Weighted cluster bounds for the spinless t–V model on the chain of face-sharing octahedra at n = 1/2

Spinless fermions move on an infinite one-dimensional lattice with sites A, B and C in each cell. Each cell's bonds, with the far end's cell offset in brackets, are of two types:
  α (in triangles): A–B, A–C, B–C
  β (between triangles): A–B(1), A–C(1), B–A(1), B–C(1), C–A(1), C–B(1)
Each site has six bonds.

  H = Σ_bonds [−t T_ij + V q_i q_j],

with T_ij = c†_i c_j + h.c. and q_i = n_i − ½. Here t = 1 and V = 1. There are n = 1/2 fermions per site, or 3/2 per cell, and e is the ground-state energy per site. How well do clusters of 2 to 14 sites bound e from below?

Bounds are rounded outwards (lower ones down, upper ones up), and a tiny safety margin can shift even round values. Unless stated otherwise, gaps and percentages come from the printed numbers.

Single bonds. First write H as a sum of two-site operators h.
  α, 3 per cell: h = −T_12 + q_1 q_2. With N = 0 to 2 fermions the lowest levels are 0.25, −1.25 and 0.25.
  β, 6 per cell: the same h as α.
The minima add, so e ≥ [3 × (−1.25) + 6 × (−1.25)]/3 = −3.7500.

Upper bounds come from trial states. Uncorrelated sites, filled at random, have energy 0. A Hartree–Fock state with about equal densities on all sites gives e ≤ −1.0273. Matrix-product states of bond dimension 16, 40 and 100 give e ≤ −1.0107, −1.0255 and −1.0297. A gap is the distance from a lower bound to −1.0297, relative to the energy 1.0297 gained over the uncorrelated sites.

Anderson's clusters. Averaging a ground state over the lattice's symmetries keeps its energy and gives equivalent terms equal means. All sites are equivalent. So if a cluster operator h has the same total coefficient, for each type of term, as one cell of H − μ Σ q_i, then 3e = ⟨h⟩, which is at least the lowest level λ of h over all sectors of particle number. Each bound has its own best μ, and a cluster's means refer to a mixture of the lowest states of h with the right density. The table gives the lower bound on e when each total is shared equally, and when the shares are optimized. Sites are named by position, so B1 is site B of cell 1.
row | sites | shape | bonds | largest sector | equal weights | optimized | gap | seconds
(a) | A0 B0 C1 | triangle | 1α 2β | 3 | −1.7501 | −1.7501 | 70% | <0.1
(b) | A0 B0 C0 A1 | two triangles | 3α 2β | 6 | −1.9931 | −1.7136 | 66% | <0.1
(c) | A0 B0 C0 A1 B1 | four triangles | 4α 4β | 10 | −1.6435 | −1.5609 | 52% | <0.1
(d) | A0 A1 B1 C1 A2 | three triangles | 3α 4β | 10 | −1.5192 | −1.3886 | 35% | <0.1
(e) | A0 B0 C0 A1 B1 C1 | eight triangles | 6α 6β | 20 | −1.5606 | −1.5606 | 52% | <0.1
(f) | A0 B0 C0 A1 B1 C1 A2 | nine triangles | 6α 8β | 35 | −1.3593 | −1.2719 | 24% | 0.1
(g) | A0 B0 A1 B1 C1 A2 B2 | seven triangles | 5α 8β | 35 | −1.3656 | −1.2477 | 21% | 0.1
(h) | A0 B0 C0 A1 B1 C1 A2 B2 | eleven triangles | 7α 10β | 70 | −1.3534 | −1.2166 | 18% | 0.2
(i) | A0 B0 C0 A1 B1 C1 A2 B2 C2 | 15 triangles | 9α 12β | 126 | −1.2496 | −1.2005 | 17% | 0.1
(j) | A0 B0 C0 A1 B1 C1 A2 B2 C2 A3 | 16 triangles | 9α 14β | 252 | −1.2624 | −1.1699 | 14% | 0.7
(k) | A0 B0 C0 A1 B1 C1 A2 B2 C2 A3 B3 C3 | 22 triangles | 12α 18β | 924 | −1.1650 | −1.1135 | 8.1% | 0.6
(l) | A0 B0 C0 A1 B1 C1 A2 B2 C2 A3 B3 C3 A4 B4 | 25 triangles | 13α 22β | 3432 | −1.1756 | −1.1059 | 7.4% | 6
With equal weights (b), (e), (j) and (l) each lose to some smaller cluster. Optimized, (k) with 12 sites beats every equal-weight row. At equal size, optimized (d) beats (c) and (g) beats (f) despite having fewer bonds.

Number the sites as listed, from 1. Row (b) has bonds α 12 13 23, β 24 34. Its optimized weights, at μ = 2.29, round to
  h = −1.02(T_12 + T_13)/2 − 1.98 T_23 − 6(T_24 + T_34)/2 − 0.45(q_1 q_2 + q_1 q_3)/2 + 3.45 q_2 q_3 + 6(q_2 q_4 + q_3 q_4)/2 + 0.14 q_1 − 4.22(q_2 + q_3)/2 − 2.79 q_4.
With 0, 1, 2, … fermions the lowest levels are about 5.68, −5.139, −5.143, −5.141, −1.19. The proved minimum gives e ≥ −5.1430/3 ≥ −1.7144. A separate certificate, not shown, has less rounded coefficients, and its own minimum over all particle numbers gives −1.7136.

Row (c) has bonds α 12 13 23 45, β 15 24 34 35. Its optimized weights, at μ = 0.52, round to
  h = −0.65 T_12 − 0.87(T_13 + T_23)/2 − 1.48 T_45 − 2.61(T_15 + T_24)/2 − 3.39(T_34 + T_35)/2 − 0.1 q_1 q_2 + 1.11(q_1 q_3 + q_2 q_3)/2 + 1.99 q_4 q_5 − 0.05(q_1 q_5 + q_2 q_4)/2 + 6.05(q_3 q_4 + q_3 q_5)/2 + 0.87(q_1 + q_2)/2 − 1.65 q_3 − 0.78(q_4 + q_5)/2.
The levels are about 3.03, −4.45, −4.685, −4.680, −2.71, 1.47. The proved minimum gives e ≥ −4.6853/3 ≥ −1.5618. A separate certificate with less rounded coefficients gives −1.5609.

Row (d) has bonds α 23 24 34, β 13 14 35 45. Its optimized weights, at μ = 0.02, round to
  h = −2.13(T_23 + T_24)/2 − 0.87 T_34 − 6(T_13 + T_14 + T_35 + T_45)/4 − 0.45(q_2 q_3 + q_2 q_4)/2 + 3.45 q_3 q_4 + 6(q_1 q_3 + q_1 q_4 + q_3 q_5 + q_4 q_5)/4 + 0.92(q_1 + q_5)/2 − 0.07 q_2 − 0.91(q_3 + q_4)/2.
The levels are about 2.28, −4.166, −4.167, −4.168, −2.87, 2.22. The proved minimum gives e ≥ −4.1682/3 = −1.3894. A separate certificate with less rounded coefficients gives −1.3886.

Row (i) has bonds α 12 13 23 45 46 56 78 79 89, β 15 16 24 26 34 35 48 49 57 59 67 68. In its certificate, at μ = 0.75, h is the sum over rows of the coefficient times the average of the operators.
operators | equal share | mean at equal shares (uncertified) | optimized coefficient, rounded
T_ij on α bonds, total −3:
  T_12, T_13, T_23, T_78, T_79, T_89 | 2/3 | 0.26 | −1.11
  T_45, T_46, T_56 | 1/3 | −0.01 | −1.89
q_i q_j on α bonds, total 3:
  q_1 q_2, q_1 q_3, q_2 q_3, q_7 q_8, q_7 q_9, q_8 q_9 | 2/3 | −0.03 | 0.53
  q_4 q_5, q_4 q_6, q_5 q_6 | 1/3 | 0.002 | 2.47
q_i, total −2.25:
  q_1, q_2, q_3, q_7, q_8, q_9 | 2/3 | −0.003 | −1.08
  q_4, q_5, q_6 | 1/3 | 0.005 | −1.17
The terms that leave no choice add −6(T_15 + T_16 + T_24 + T_26 + T_34 + T_35 + T_48 + T_49 + T_57 + T_59 + T_67 + T_68)/12 + 6(q_1 q_5 + q_1 q_6 + q_2 q_4 + q_2 q_6 + q_3 q_4 + q_3 q_5 + q_4 q_8 + q_4 q_9 + q_5 q_7 + q_5 q_9 + q_6 q_7 + q_6 q_8)/12.
The levels are about 3.37, −0.76, −2.18, −3.06, −3.602, −3.600, −3.599, −2.86, −1.22, 1.12. The proved minimum gives e ≥ −3.6023/3 ≥ −1.2008. A separate certificate with less rounded coefficients gives −1.2005. Equal weights let ⟨T_12⟩ exceed ⟨T_45⟩ by 0.27, and the optimum brings both to about 0.17.

Reweighting (i) gains 0.0491, or 22% of its gap at equal weights. By the unrounded bounds of separate runs, reweighting only T_ij gives 76% of that gain, only q_i q_j gives 25% and only q_i gives under 1%. Reweighting all but T_ij gives 25%, all but q_i q_j gives 86% and all but q_i gives 91%.

The gap 0.1708 of (i) splits among the terms of H by the difference of their uncertified means:
term | coefficient per site | mean in the bound | in the best trial state | part of the gap
T_ij on α bonds | −1 | 0.16549 | 0.16326 | 0.002
T_ij on β bonds | −2 | 0.44831 | 0.37272 | 0.151
q_i q_j on α bonds | 1 | −0.01392 | −0.01937 | −0.005
q_i q_j on β bonds | 2 | −0.06221 | −0.05085 | 0.023

Result: −1.1059 ≤ e ≤ −1.0297, a gap of 7.4%. The lower bound comes from row (l), by a separate certificate that is not shown.